Casimir inequalities for a spin-(½, ½, ½, 3/2) Heisenberg strip with four sites and one hexagon per cell

Each cell n ∈ ℤ has spins aₙ, bₙ, cₙ and dₙ of lengths ½, ½, ½ and 3/2 (ħ = 1), and

H = Σₙ [2 (aₙ·bₙ + aₙ·cₙ + dₙ·aₙ₊₁) + bₙ·bₙ₊₁ + cₙ·dₙ].

Bound the ground-state energy per cell, e, in exact rationals by adding angular momenta.

Bounds and percentage ranges are rounded outwards (lower ends down, upper ends up), but a fraction's decimal after ≈ is rounded to the nearest. The gap and percentages come from the printed bounds.

Averaged over n, let x = ⟨aₙ·bₙ⟩, y = ⟨aₙ·cₙ⟩, z = ⟨dₙ·aₙ₊₁⟩, u = ⟨bₙ·bₙ₊₁⟩ and v = ⟨cₙ·dₙ⟩, so that e = 2x + 2y + 2z + u + v. A block here is two groups of spins, with one coupling inside each and one between them. The pairs in a group of total length A add up to [A(A + 1) − Σs(s + 1)]/2, and groups of lengths A ≥ B have a scalar product in [−B(A + 1), AB]. A block's lowest level is a linear inequality on the means, and a linear program combines these.

Single bonds give x ≥ −3/4, y ≥ −3/4, z ≥ −5/4, u ≥ −3/4 and v ≥ −5/4, so e ≥ −3/2 − 3/2 − 5/2 − 3/4 − 5/4 = −15/2 = −7.5.

Blocks of three spins:
- a₁·(b₁ + c₁) ≥ −½×(1 + 1), so x + y ≥ −1 (the last optimum had −3/2).
- a₂·(d₁ + b₂) ≥ −½×(2 + 1), so x + z ≥ −3/2 (was −2).
- a₂·(d₁ + c₂) ≥ −½×(2 + 1), so y + z ≥ −3/2 (was −2).
- c₁·(a₁ + d₁) ≥ −½×(2 + 1), so y + v ≥ −3/2 (was −2).
- b₂·(b₁ + b₃) ≥ −½×(1 + 1), so u ≥ −1/2 (was −3/4).
Then e = (1/2)(x + y) + (3/2)(x + z) + (1/2)(y + z) + (y + v) + u ≥ −1/2 − 9/4 − 3/4 − 3/2 − 1/2 = −11/2 = −5.5. An optimal point is x = −1/2, y = −1/2, z = −1, u = −1/2, v = −1.

Blocks of four spins:
- a₂·(d₁ + b₂ + c₂) ≥ −½×(5/2 + 1), so x + y + z ≥ −7/4 (was −2).
- b₂·(b₁ + a₂ + b₃) ≥ −½×(3/2 + 1), so x + 2u ≥ −5/4 (was −3/2).
Then e = (1/2)(x + y + z) + (x + z) + (1/2)(x + 2u) + (1/2)(y + z) + (y + v) ≥ −7/8 − 3/2 − 5/8 − 3/4 − 3/2 = −21/4 = −5.25. An optimal point is x = −1/4, y = −1/4, z = −5/4, u = −1/2, v = −5/4. Such blocks of five or six gain nothing in x, y, z, u and v alone.

All two-group blocks of up to six among nine consecutive spins (ordered a₁, b₁, c₁, d₁, a₂, …), with 32 unknowns, stay at −21/4.

From above, take products of blocks in which two groups at full length are coupled to their least total spin. The projection theorem gives the moments, and a bond between blocks has their product. Periods of 1 and 2 cells were searched.
- Single spins, repeated every two cells: point a₁, d₁, b₂, c₂ up and b₁, c₁, a₂, d₂ down. Then x = −1/4, y = −1/4, z = −3/4, u = −1/4 and v = −3/4, so e ≤ −7/2 = −3.5.
- Pairs, repeated every two cells: couple d₁ with a₂ to total spin 1, pointing down, so that ⟨d₁·a₂⟩ = −5/4, ⟨dᶻ₁⟩ = −5/4 and ⟨aᶻ₂⟩ = 1/4; likewise d₂ with a₃, pointing up; point b₁, c₁ up and b₂, c₂ down. Then x = −1/8, y = −1/8, z = −5/4, u = −1/4 and v = −5/8, so e ≤ −31/8 = −3.875.
- Up to five spins, repeated every two cells: couple d₁ + b₂ (spin 2) with c₁ + a₂ (spin 1) to total spin 1, pointing down, so that, for example, ⟨c₁·d₁⟩ = −9/8, ⟨c₁·b₂⟩ = −3/8, ⟨dᶻ₁⟩ = −9/8, ⟨bᶻ₂⟩ = −3/8 and ⟨cᶻ₁⟩ = 1/4; likewise d₂ + b₃ with c₂ + a₃, pointing up. Then x = −3/8, y = −1/16, z = −9/8, u = −9/64 and v = −9/8, so e ≤ −281/64 ≈ −4.3906.

Numerically, locally translation-invariant density matrices on 9 spins certify e ≥ −4.953 (0.7 s for the best cluster tried), and a matrix-product state of bond dimension 32 certifies e ≤ −4.859 (2 s). The gap between the rational bounds −21/4 and −281/64 is 0.859, about 18% of |e| ≈ 4.859. By the numerical bounds, the rational lower bound's own error is 34 to 46% of that gap.

The matrix-product state has x = −0.3082, y = −0.2616, z = −1.1035, u = −0.3565 and v = −1.1561 (uncertified). Its excess over −21/4 is the sum of each inequality's slack times its multiplier:

inequality | slack | multiplier | product
x + y + z ≥ −7/4 | 0.0767 | 1/2 | 0.0384
x + z ≥ −3/2 | 0.0883 | 1 | 0.0883
x + 2u ≥ −5/4 | 0.2288 | 1/2 | 0.1144
y + z ≥ −3/2 | 0.1349 | 1/2 | 0.0675
y + v ≥ −3/2 | 0.0823 | 1 | 0.0823

These products, from the rounded means, add up to 0.3909.